The saturation field of the Hubbard model with correlated hopping on the Lieb lattice

Spin-½ electrons move on an infinite two-dimensional lattice with sites A, B and C in each cell. Each cell's bonds, with the far end's cell offset in brackets, are A–B, A–C, B–A(1,0), C–A(0,1). Coordination numbers are 4 for A, and 2 for B and C.

  H = Σ_bonds [−t T_ij + κ(X_ij + X_ji)] + Σ_sites U d_i,

with T_ij = Σ_σ (c†_iσ c_jσ + h.c.), n_i = n_i↑ + n_i↓, d_i = n_i↑ n_i↓ and X_ij = Σ_σ (c†_iσ c_jσ + h.c.) n_i,−σ. Here t = 1, κ = −0.5 and U = 12. There is n = 1 electron per site. A field adds −ω times the total Sᶻ. What is the least ω = ω_c at which the state with all spins up is a ground state?

Bounds are rounded outwards (lower ones down, upper ones up), and Lanczos's values of Δ up. Percentages come from the printed bounds.

A lower bound on ω_c. The polarized state cannot hop, and is an eigenstate of H with energy 0 per site. If one flipped spin changes H by Δ, a dilute gas of them wins for ω < −Δ. Apply 2 S⁻_A − S⁻_B − S⁻_C, summed over the cells R with phase exp(ik·R) at k = (0, 0). Lanczos's recursion from this state has the diagonal elements 0, 12, 12, 12, 12 and squared couplings 27, 18, 14, 186/7. Two vectors give Δ = 6 − √(36 + 27) ≤ −1.9372, and further ones −2.1046, −2.1181 and −2.1204.
A larger basis has every configuration, up to translation, that H reaches in a few steps from a flip within one site. With 131 of them, the lowest Δ is about −2.121 at k = (0, 0), −2.005 at (0, π/2), −1.870 at (0, π), −2.005 at (π/3, π/3), −1.703 at (2π/3, 2π/3), −1.703 at (π, π/2) and −1.454 at (π, π). At k = (0, 0) the proved bounds are:
steps | configurations | ω_c is at least
1 | 11 | 1.9372
2 | 27 | 2.1051
3 | 51 | 2.1184
4 | 91 | 2.1204
6 | 191 | 2.1206
Going on to 707 configurations adds nothing at this precision.
The flip can also fall apart. A hole at k = (0, 0) changes H by at most −2.8284, and a distant down electron at k = (0, 0) by at most 6.3432, which together prove nothing.

An upper bound. Spread the terms of one cell of H − ωSᶻ − μ Σ n_i over equivalent places in a cluster operator h. The whole is then a positive sum of symmetric copies of h, so if all spins up is lowest in each, it is an exact ground state. The table has the least ω for which this was proved, with each type of term's total shared equally and with the shares optimized. The equivalent sites are B ~ C. Sites are named by position, so B10 is site B of cell (1,0).
row | sites | bonds | equal weights | optimized | excess over 2.1206 | seconds
(a) | A00 B00 | 1 | 4.393 | 4.393 | 107% | <0.1
(b) | A00 B00 C00 | 2 | 3.711 | 3.711 | 75% | <0.1
(c) | A00 B00 A10 | 2 | 3.237 | 3.237 | 53% | <0.1
(d) | B01 C10 A11 B11 | 3 | 3.237 | 3.237 | 53% | 0.1
(e) | A00 B00 C00 A01 | 3 | 3.871 | 2.888 | 36% | 0.2
(f) | B01 C10 A11 B11 C11 | 4 | 2.888 | 2.888 | 36% | 0.2
(g) | A01 B01 C10 A11 B11 C11 | 5 | 4.223 | 2.433 | 15% | 1
(h) | B00 B01 A10 B10 C10 A11 B11 | 6 | 3.197 | 2.553 | 20% | 4
(i) | A01 B01 A10 C10 A11 B11 C11 | 6 | 4.694 | 2.320 | 9.4% | 4

Row (a), with sites numbered from 1 as listed, has bonds 12. At ω = 4.4 and μ = 5.999, take
  h = −4 T_12 − 2 X_12 − 2 X_21 + 12 d_1 + 24 d_2 − 5.999 n_1 − 11.998 n_2 − 4.4 Sᶻ_1 − 8.8 Sᶻ_2.
All spins up has −24.597. With Sᶻ lower by ½, 1, 3/2, … the lowest levels exceed that by about 3.31, 0.01, 10.68, 13.20. So ω_c ≤ 4.4. The table's 4.393 has a separate certificate, not shown, with less rounded coefficients.

Row (b) has bonds 12 13. At ω = 3.72 and μ = 0.979, take
  h = −4(T_12 + T_13)/2 − 2(X_12 + X_13)/2 − 2(X_21 + X_31)/2 + 12 d_1 + 24(d_2 + d_3)/2 − 0.979 n_1 − 1.958(n_2 + n_3)/2 − 3.72 Sᶻ_1 − 7.44(Sᶻ_2 + Sᶻ_3)/2.
All spins up has −8.517. The levels exceed that by about 0.01, 0.01, 1.71, 3.73, 7.45, 11.16. So ω_c ≤ 3.72. The table's 3.711 has a separate certificate.

Row (e) has bonds 12 13 34. At ω = 2.89 and μ = 5.59, take
  h = −0.03 T_12 − 2.781 T_13 − 1.189 T_34 − X_12 − 0.269 X_13 − 0.731 X_43 − 1.01 X_21 − 0.168 X_31 − 0.822 X_34 + 11.535 d_1 + 0.465 d_4 + 0.848 d_2 + 23.152 d_3 − 5.286 n_1 − 0.304 n_4 + 0.002 n_2 − 11.182 n_3 − 1.943 Sᶻ_1 − 0.947 Sᶻ_4 − 0.999 Sᶻ_2 − 4.781 Sᶻ_3.
All spins up has −21.105. The levels exceed that by about 0.0004, 0.002, 0.15, 0.49, 1.53, 2.11, 7.44, 8.67. So ω_c ≤ 2.89. The table's 2.888 has a separate certificate.

Row (g) has bonds 12 24 34 45 46. At ω = 2.44 and μ = 4.279, take
  h = −1.043 T_12 − 1.28 T_24 − 1.677(T_34 + T_45 + T_46)/3 + 0.01 X_12 − 0.816 X_42 − 1.194(X_43 + X_45 + X_46)/3 − 0.496 X_21 − 1.028 X_24 − 0.476(X_34 + X_54 + X_64)/3 − 0.196 d_1 + 12.196 d_4 + 18.498 d_2 + 5.502(d_3 + d_5 + d_6)/3 + 0.125 n_1 − 4.404 n_4 − 6.535 n_2 − 2.023(n_3 + n_5 + n_6)/3 − 0.54 Sᶻ_1 − 1.9 Sᶻ_4 − 2.898 Sᶻ_2 − 1.982(Sᶻ_3 + Sᶻ_5 + Sᶻ_6)/3.
All spins up has −16.497. The levels exceed that by about 0.002, 0.004, 0.07, 0.24, 0.65, 0.80, 1.24, 1.39, 2.81, 3.17, 6.71, 7.32. So ω_c ≤ 2.44. The table's 2.433 has a separate certificate.

Row (i) is best, and equal weights reach only 2.888. Result: 2.1206 ≤ ω_c ≤ 2.32. So no larger complex can lie more than 0.1994 per flip below the best of the trial states. The upper bound comes from row (i), by a separate certificate that is not shown.